Adsorbed layer on the centred rectangular lattice, with a hard core, V₇, V₈ and V₉

The infinite centred rectangular lattice consists of the integer points (x, y) with x + y even, with metric R² = x² + 2y². Each site has an occupation n = 0 or 1, and H = Σ V nᵢnⱼ, counting each pair once, with couplings labelled by symmetry class. No two particles may form a pair of class 1, 2, 3, 4, 5 or 6. The particles model adatoms on the long-bridge sites of a bcc(110) face, ignoring any lower symmetry of the substrate.

class | R² | example | pairs per site
1 | 3 | (0,0) to (1,1) | 2
2 | 4 | (0,0) to (2,0) | 1
3 | 8 | (0,0) to (0,2) | 1
4 | 11 | (0,0) to (3,1) | 2
5 | 12 | (0,0) to (2,2) | 2
6 | 16 | (0,0) to (4,0) | 1
7 | 19 | (0,0) to (1,3) | 2
8 | 24 | (0,0) to (4,2) | 2
9 | 27 | (0,0) to (3,3) | 2

Bound the least energy per site E₀ at each coverage θ from 0 to close packing, for (V₇, V₈, V₉) = (4, −1, 2), (6, 2, 1), (20, 7, 19), (8, 4, 1), (4, 3, 2), (2, 1, 1), (20, 18, 5), (3, 2, −1) and (6, −1, −2).

With spatial averages θ = ⟨n⟩ and P = ⟨nᵢnⱼ⟩, the energy per site is E = 2V₇P₇ + 2V₈P₈ + 2V₉P₉. An inequality that holds in every state of a small cluster can be averaged over all the cluster's symmetry images. That makes it a linear constraint on these moments in any configuration, periodic or not. Below, a, b, c, … are the values on a cluster's sites, in order, and brackets give the classes of their pairs. Coexisting domains of two structures attain the chord between their points (θ, E). Kanamori's method proves a chord to be E₀ by writing E minus the chord as a sum of nonnegative terms.

For (4, −1, 2), E = 8P₇ − 2P₈ + 4P₉. A search of periodic cells suggests these structures, with moments (θ, P₇, P₈, P₉):
I: the empty lattice; (0, 0, 0, 0); E = 0
II: particles only where x + 2y ≡ 0 mod 8 (8-site cell); (1/8, 0, 1/8, 0); E = −1/4
III: particles only where x + 2y ≡ 0 mod 7 (7-site cell); (1/7, 1/14, 1/14, 0); E = 3/7

On the 4-site cluster a (0,0), b (2,0), c (−1,1), d (3,3) [ab, ac, bc excluded; bd in class 7; cd in 8; ad in 9], the integer N = a+b+c−d has ⟨N⟩ = 2θ and ⟨N²⟩ = 4θ − 2P₇ − 2P₈ − 2P₉, so N(N−1) ≥ 0 gives L₁ = θ − P₇ − P₈ − P₉ ≥ 0.
Chord I–II is exact, as E + 2θ = 2L₁ + 10P₇ + 6P₉ ≥ 0.
On the 8-site cluster a (1,−1), b (0,0), c (2,0), d (−1,1), e (1,1), f (3,1), g (0,2), k (2,2) [ab, ac, ad, ae, af, bc, bd, be, bf, bg, bk, cd, ce, cf, cg, ck, de, df, dg, dk, ef, eg, ek, fg, fk, gk excluded; ag, ak in 7], N = a+b+c+d+e+f+g+k has ⟨N⟩ = 8θ and ⟨N²⟩ = 8θ + 4P₇, so (N−1)(N−2) ≥ 0 gives L₂ = 1 − 8θ + 2P₇ ≥ 0.
Chord II–III is exact, as E − (38θ − 5) = 2L₁ + 5L₂ + 6P₉ ≥ 0.
On a (−2,0), b (0,0), c (2,0), d (1,3) [ab, ac, bc excluded; bd, cd in 7; ad in 9], N = a+b+c−d has ⟨N⟩ = 2θ and ⟨N²⟩ = 4θ − 4P₇ − 2P₉, so N(N−1) ≥ 0 gives L₃ = θ − 2P₇ − P₉ ≥ 0.
Also 1/7 − θ = (1/7)L₂ + (1/7)L₃ + (1/7)P₉, so III is close-packed.

So at chemical potential μ the ground state has θ = 1/8 for −2 < μ < 38. A linear program at fixed θ also bounds E₀, starting from the range that the one-site moment leaves each term alone (Fréchet's inequalities). The table gives its bound at the θ of II and III as larger clusters are admitted, and the worst gap there, relative to |E| = 3/7 of III.

θ | 1/8 | 1/7 | gap
each term alone (Fréchet) | −1/4 | −2/7 | 167%
plus L on ≤ 4 sites | −1/4 | −2/7 | 167%
plus L on ≤ 8 sites | −1/4 | 3/7 | 0

For (6, 2, 1), E = 12P₇ + 4P₈ + 2P₉. The candidates are:
I: θ = 0, E = 0
IV: particles only where x − 5y ≡ 0 mod 20 (10-site cell); (1/10, 0, 0, 0); E = 0
V: particles only where 2x + y ≡ 0 mod 9 (9-site cell); (1/9, 0, 0, 1/18); E = 1/9
II: θ = 1/8, E = 1/2
III: θ = 1/7, E = 8/7

Chord I–IV is exact, as E = 12P₇ + 4P₈ + 2P₉ ≥ 0.
On a (−1,−1), b (1,−1), c (−2,0), d (0,0), e (2,0), f (−1,1), g (1,1), k (−2,2), l (0,2), m (2,2) [ab, ac, ad, ae, af, ag, bc, bd, be, bf, bg, cd, ce, cf, cg, ck, cl, de, df, dg, dk, dl, dm, ef, eg, el, em, fg, fk, fl, fm, gk, gl, gm, kl, km, lm excluded; ak, al, bl, bm in 7; cm, ek in 8; am, bk in 9], N = a+b+c+d+e+f+g+k+l+m has ⟨N⟩ = 10θ and ⟨N²⟩ = 10θ + 8P₇ + 4P₈ + 4P₉, so (N−1)(N−2) ≥ 0 gives L₄ = 1 − 10θ + 4P₇ + 2P₈ + 2P₉ ≥ 0.
Chord IV–V is exact, as E − (10θ − 1) = L₄ + 8P₇ + 2P₈ ≥ 0.
On a (−1,−1), b (1,−1), c (3,−1), d (−2,0), e (0,0), f (2,0), g (−1,1), k (1,1), l (3,1), m (0,2), o (2,2), add these lines, whose means follow the arrows:
  c − (a + b + d + e + f + g + k + l + m + o) → −9θ
  am + bm + bo → 3P₇
  al + do − cg → P₈
  ao − cm → 0, in class 9
  dl − cd → 0, in a further class 9′, with R² = 27
Over 24 allowed states the least sum is −1, so L₅ = 1 − 9θ + 3P₇ + P₈ ≥ 0.
Chord V–II is exact, as E − (28θ − 3) = L₄ + 2L₅ + 2P₇ ≥ 0.
Chord II–III is exact, as E − (36θ − 4) = L₂ + L₄ + 2L₅ ≥ 0.
So θ = 1/10 for 0 < μ < 10, θ = 1/9 for 10 < μ < 28 and θ = 1/8 for 28 < μ < 36.

For (20, 7, 19), E = 40P₇ + 14P₈ + 38P₉. The candidates are:
I: θ = 0, E = 0
IV: θ = 1/10, E = 0
II: θ = 1/8, E = 7/4
III: θ = 1/7, E = 27/7

Chord I–IV is exact, as E = 40P₇ + 14P₈ + 38P₉ ≥ 0.
Chord IV–II is exact, as E − (70θ − 7) = 7L₄ + 12P₇ + 24P₉ ≥ 0.
Chord II–III is exact, as E − (118θ − 13) = 6L₂ + 7L₄ + 24P₉ ≥ 0.
So θ = 1/10 for 0 < μ < 70 and θ = 1/8 for 70 < μ < 118.

For (8, 4, 1), E = 16P₇ + 8P₈ + 2P₉. The candidates are:
I: θ = 0, E = 0
IV: θ = 1/10, E = 0
V: θ = 1/9, E = 1/9
III: θ = 1/7, E = 12/7

Chord I–IV is exact, as E = 16P₇ + 8P₈ + 2P₉ ≥ 0.
Chord IV–V is exact, as E − (10θ − 1) = L₄ + 12P₇ + 6P₈ ≥ 0.
On the sites of L₅, add:
  c − (a + b + d + e + f + g + k + l + m + o) → −9θ
  am + bm + bo − co → 2P₇
  2do + al − cg → 2P₈
  ao − cm → 0, in class 9
  dl − cd → 0, in class 9′
Over 24 allowed states the least sum is −1, so L₆ = 1 − 9θ + 2P₇ + 2P₈ ≥ 0.
Chord V–III is exact, as E − ((101/2)θ − 11/2) = L₄ + 3L₅ + (3/2)L₆ ≥ 0.
So θ = 1/10 for 0 < μ < 10 and θ = 1/9 for 10 < μ < 101/2.

For (4, 3, 2), E = 8P₇ + 6P₈ + 4P₉. The candidates are:
I: θ = 0, E = 0
IV: θ = 1/10, E = 0
VI: particles only where 3x − y ≡ 0 mod 16 (8-site cell); (1/8, 1/16, 0, 0); E = 1/2
III: θ = 1/7, E = 1

Chord I–IV is exact, as E = 8P₇ + 6P₈ + 4P₉ ≥ 0.
Chord IV–VI is exact, as E − (20θ − 2) = 2L₄ + 2P₈ ≥ 0.
Chord VI–III is exact, as E − (28θ − 3) = 2L₃ + 3L₄ ≥ 0.
So θ = 1/10 for 0 < μ < 20 and θ = 1/8 for 20 < μ < 28.

For (2, 1, 1), E = 4P₇ + 2P₈ + 2P₉. The candidates are:
I: θ = 0, E = 0
IV: θ = 1/10, E = 0
III: θ = 1/7, E = 3/7

Chord I–IV is exact, as E = 4P₇ + 2P₈ + 2P₉ ≥ 0.
Chord IV–III is exact, as E − (10θ − 1) = L₄ ≥ 0.
So θ = 1/10 for 0 < μ < 10.

For (20, 18, 5), E = 40P₇ + 36P₈ + 10P₉. The candidates are:
I: θ = 0, E = 0
IV: θ = 1/10, E = 0
V: θ = 1/9, E = 5/9
VI: θ = 1/8, E = 5/2
III: θ = 1/7, E = 38/7

Chord I–IV is exact, as E = 40P₇ + 36P₈ + 10P₉ ≥ 0.
Chord IV–V is exact, as E − (50θ − 5) = 5L₄ + 20P₇ + 26P₈ ≥ 0.
Chord V–VI is exact, as E − (140θ − 15) = 5L₄ + 10L₆ + 6P₈ ≥ 0.
Chord VI–III is exact, as E − (164θ − 18) = 2L₄ + 16L₆ + 6P₉ ≥ 0.
So θ = 1/10 for 0 < μ < 50, θ = 1/9 for 50 < μ < 140 and θ = 1/8 for 140 < μ < 164.

For (3, 2, −1), E = 6P₇ + 4P₈ − 2P₉. The candidates are:
I: θ = 0, E = 0
VII: particles only at (0,0), with periods (3,3), (3,−3) (9-site cell); (1/9, 0, 0, 1/9); E = −2/9
III: θ = 1/7, E = 5/7

Chord I–VII is exact, as E + 2θ = 2L₁ + 8P₇ + 6P₈ ≥ 0.
Chord VII–III is exact, as E − ((59/2)θ − 7/2) = 2L₃ + 3L₅ + (1/2)L₆ ≥ 0.
So θ = 1/9 for −2 < μ < 59/2.

For (6, −1, −2), E = 12P₇ − 2P₈ − 4P₉. The candidates are:
I: θ = 0, E = 0
VII: θ = 1/9, E = −4/9
II: θ = 1/8, E = −1/4
III: θ = 1/7, E = 5/7

Chord I–VII is exact, as E + 4θ = 4L₁ + 16P₇ + 2P₈ ≥ 0.
Chord VII–II is exact, as E − (14θ − 2) = 4L₁ + 2L₅ + 10P₇ ≥ 0.
Chord II–III is exact, as E − (54θ − 7) = 4L₁ + 5L₂ + 2L₅ ≥ 0.
So θ = 1/9 for −4 < μ < 14 and θ = 1/8 for 14 < μ < 54. At θ = 1/7 the linear program's bound, with Fréchet's inequalities always kept, drops from 5/7 to 4/7 without L₁. No other single L matters there.

The searches whose results were kept took 0.2 s, with candidate clusters and inequalities already listed.